An exciton in a dielectric quantum well

Both carriers lie in the midplane of a slab of width L = 4, with 3/2 times its surroundings' permittivity, so v = 1/r + 2Σ 0.2ⁿ/√(r² + 16n²) over n ≥ 1. In excitonic units the relative motion in the continuum plane has H = −½∇² + V, with V = −v. Enclose E, the lowest level with angular momentum m = 0.

Bounds are rounded outwards (lower ones down, upper ones up), and coefficients so as to lower each tangent and raise the parabola. Gaps and percentages come from the printed numbers.

Near 0, v ≈ 1/r + 0.1116, and far out v ≈ 1.5/r − 7.5/r³. Since V ≥ −1.5/r, the Coulomb level with no nodes, n = 1/2, gives E ≥ −1.5²/(2·0.5²) = −9/2. V is convex in 1/r, so it lies above its tangent at r = 0.25, −0.111 − 1.001/r. Hence E ≥ −0.111 − 1.001²/(2·0.5²) ≥ −2.116. V is concave in r², so it lies below the parabola −1.611 + 0.503r² that touches at r = 1. Its frequency is ω = √1.006, so E ≤ −1.611 + ω ≤ −0.608.

The positive function ψ = (r + 28)^(1.204) exp(−2.043r) has
  Hψ/ψ = V − 2.0869245 + 1/r + 2.481272/(r + 28) − 0.122808/(r + 28)².
Interval arithmetic shows that this exceeds −2.12 everywhere, so by Barta's theorem E does too.
Some values, each from the unrounded v:
r | r·v | V | tangent | parabola | Hψ/ψ
0.01 | 1.00 | −100 | −100 | −1.61 | −2.110
0.05 | 1.01 | −20.1 | −20.1 | −1.61 | −2.110
0.1 | 1.01 | −10.1 | −10.1 | −1.61 | −2.110
0.2 | 1.02 | −5.11 | −5.12 | −1.59 | −2.111
0.4 | 1.04 | −2.61 | −2.61 | −1.53 | −2.111
0.5 | 1.06 | −2.11 | −2.11 | −1.49 | −2.111
0.8 | 1.09 | −1.36 | −1.36 | −1.29 | −2.110
1 | 1.11 | −1.11 | −1.11 | −1.11 | −2.110
2 | 1.20 | −0.601 | −0.612 | 0.401 | −2.105

Temple's E ≥ ⟨H⟩ − variance/(ρ − ⟨H⟩) needs a floor ρ under all but one level of m = 0. The tangent at r = 2.1, with n = 3/2, gives −0.08 − 1.042²/(2·1.5²) ≥ −0.3213. That is used as ρ. The trial φ = exp(−2r) has Hφ = (−2)exp(−2r) + (V + 1/r)φ, so ⟨H⟩ ≈ 2.000 − 4.110 = −2.110, the first term being kinetic, with variance 2.63e-6. Subtracting 2.63e-6/1.79 gives E ≥ −2.111.

Lehmann's and Ritz's bounds from (1 + (α − 2)r)exp(−αr), with a geometric sequence of α chosen afresh in each row. The moments (uncertified) are Ritz's, and the variance is that of the mixture with the highest Temple bound. Gaps are relative to the binding at the best upper bound.
functions | first α | ratio | ⟨r⟩ | ⟨v⟩ | variance | lower | upper | gap/binding | seconds, given the α
1 | 2 | – | 0.500 | 4.11 | 2.6e-6 | −2.1104316 | −2.1104301 | 7.1e-7 | 0.2

So −2.1104316 ≤ E ≤ −2.1104301. Relative to the binding energy, the earlier lower bounds fall short of the best upper one by 113% (Coulomb), 0.26% (tangent) and 0.45% (Barta).

Some low levels:
m, level | tangent | parabola | lower | upper
0, 1 | −2.116 | −0.608 | −2.1105 | −2.1104
1, 1 | −0.3213 | −0.2083 | −0.3142 | −0.3141
0, 2 | −0.3213 | −0.1094 | −0.3097 | −0.3096
2, 1 | −0.1478 | −0.1094 | −0.1433 | −0.1432
1, 2 | −0.1478 | −0.066 | −0.1359 | −0.1358
0, 3 | −0.1478 | −0.0436 | −0.1333 | −0.1332
So 2p lies at least 0.0044 below 2s, with which 1/r makes it degenerate. The first two s levels' upper bounds give binding energies in the ratio 6.8, against 9 for 1/r.